Quantum bond vibrations in a C₁₈H₁₂ skeleton with one four-membered ring, two six-membered rings and one eight-membered ring

In a Su–Schrieffer–Heeger model without Coulomb terms, 18 π electrons in all, each of spin ½, move on 18 carbon atoms, bonded along 1–2–3–4–5–6–1, 3–12–11–10–9–8–7–4, 8–16–15–14–13–9, 14–18–17–15. The one-electron matrix h has −t on each of the 21 bonds, and each t is the coordinate of its own untruncated oscillator, with the potential (t − 1)²/κ and the quantum ω. In units of an unstrained bond's hopping, κ = 1 and ω = 0.1. Enclose the ground energy E, counted from the free oscillators' zero-point energy.

Bounds are rounded outwards (lower ones down, upper ones up), and both terms of a bond's energy are rounded so as to lower it. The tables' gaps come from the printed numbers.

At t = 1, det(x + h) = x¹⁸ − 21x¹⁶ + 178x¹⁴ − 788x¹² + 1972x¹⁰ − 2817x⁸ + 2195x⁶ − 818x⁴ + 100x² − 1. The occupied Hückel levels are −2.461, −2.238, −1.839, −1.596, −1.335, −1.074, −0.927, −0.445, −0.105, which before rounding give −24.039. A Lewis structure that doubles 1–2, 3–12, 4–7, 5–6, 8–16, 9–13, 10–11, 14–18, 15–17, at t = 2, gives E ≤ −9·3 = −27.

At any geometry the electrons' energy is at least −tr|X|, with X = h − μ, and tr|X| ≤ tr(A + XA⁻¹X)/2 for every matrix A > 0. That is quadratic in the t's, so H lies above a set of softened harmonic oscillators. For μ = 0 and a diagonal A, each atom adds −A/2. A bond gains −ct², with c the mean of 1/A on its two atoms, and its ground energy is −c/(1 − κc) + (ω/2)(√(1 − κc) − 1).
A = 2.5, as in McClelland's bound, gives E ≥ −18·1.25 − 21(0.6667 + 0.0113) = −36.738. Better, take A = 2.4 on the twelve atoms with two bonds and 2.8 on the six atoms with three bonds:
six bonds of type 2–2: c = 5/12, 1 − κc = 7/12, energy −0.7143 − 0.0119
twelve bonds of type 2–3: c = 65/168, 1 − κc = 103/168, energy −0.6311 − 0.0109
three bonds of type 3–3: c = 5/14, 1 − κc = 9/14, energy −0.5556 − 0.01
So E ≥ −(12·2.4 + 6·2.8)/2 − 6·0.7262 − 12·0.642 − 3·0.5656 = −36.558.

From above, relaxing the bonds to t = 1 + κp, with p the bond order, moves the levels to −3.77, −3.49, −2.86, −2.56, −2.15, −1.76, −1.54, −1.06, −0.50, at an elastic cost of 7.799. From the unrounded levels, that determinant gives E ≤ −31.571, and mixing in states with one phonon and one electron–hole pair gives E ≤ −31.656 (50 ms). The unrounded levels' HOMO–LUMO gap goes from 0.209 to 1.000. The tables give upper minus lower bound relative to the upper bound's gain over Hückel, here 7.617. The choice A = |X|, with μ at the Fermi level, makes the inequality exact at one geometry. At the relaxed one its diagonal is 2.19, 2.16, 2.42, 2.43, 2.15, 2.20, 1.95, 2.42, 2.40, 1.98, 2.16, 2.05, 2.11, 2.31, 2.32, 2.11, 2.01, 2.02. The first two rows are worked above, and the last bound is a separate certificate with a full matrix A.
A | E ≥ | gap
a number | −36.738 | 67%
by number of bonds | −36.558 | 64%
|X| with every t ≈ 1.57 | no bound: the oscillators are unstable | undefined
|X| at the relaxed geometry | no bound: the oscillators are unstable | undefined
optimized (40 ms) | −32.035 | 5.0%

The optimized A leaves frequencies of 0.14 to 0.81 times ω. Against the determinant it loses 0.464, 4.7% of that in the potential's minimum and 95.3% in zero-point energy, while the phonon admixture gains 0.085. Uncertified:
bonds | Hückel p | relaxed t | mean t in the lower bound
1–2 | 0.64 | 1.63 | 1.66
1–6 | 0.67 | 1.68 | 1.64
2–3 | 0.63 | 1.67 | 1.63
3–4 | 0.53 | 1.58 | 1.53
3–12 | 0.41 | 1.30 | 1.38
4–5 | 0.63 | 1.66 | 1.61
4–7 | 0.43 | 1.32 | 1.41
5–6 | 0.64 | 1.64 | 1.66
7–8 | 0.72 | 1.83 | 1.72
8–9 | 0.34 | 1.29 | 1.36
8–16 | 0.51 | 1.38 | 1.43
9–10 | 0.69 | 1.82 | 1.69
9–13 | 0.53 | 1.39 | 1.45
10–11 | 0.51 | 1.36 | 1.48
11–12 | 0.78 | 1.88 | 1.78
13–14 | 0.73 | 1.85 | 1.79
14–15 | 0.30 | 1.27 | 1.32
14–18 | 0.46 | 1.30 | 1.30
15–16 | 0.74 | 1.85 | 1.80
15–17 | 0.45 | 1.30 | 1.29
17–18 | 0.67 | 1.87 | 1.85

one change | range of relaxed t | E ≥, relaxed A | E ≥, optimized A | E ≤ | gap
ω = 0.03 | as above | unstable | −31.720 | −31.597 | 1.6%
ω = 0.3 | as above | unstable | −32.867 | −31.804 | 14%
ω = 0.5 | as above | unstable | −33.618 | −31.930 | 21%
ω = 1 | as above | unstable | −35.298 | −32.182 | 38%
κ = 0.1 | 1.03 to 1.08 | −24.856 | −24.852 | −24.782 | 9.4%
κ = 0.2 | 1.06 to 1.16 | −25.662 | −25.653 | −25.529 | 8.3%
κ = 0.3 | 1.09 to 1.24 | −26.463 | −26.451 | −26.279 | 7.7%
κ = 1.2 | 1.31 to 2.08 | unstable | −33.650 | −33.232 | 4.5%
κ = 1.5 | 1.37 to 2.37 | unstable | −36.095 | −35.624 | 4.1%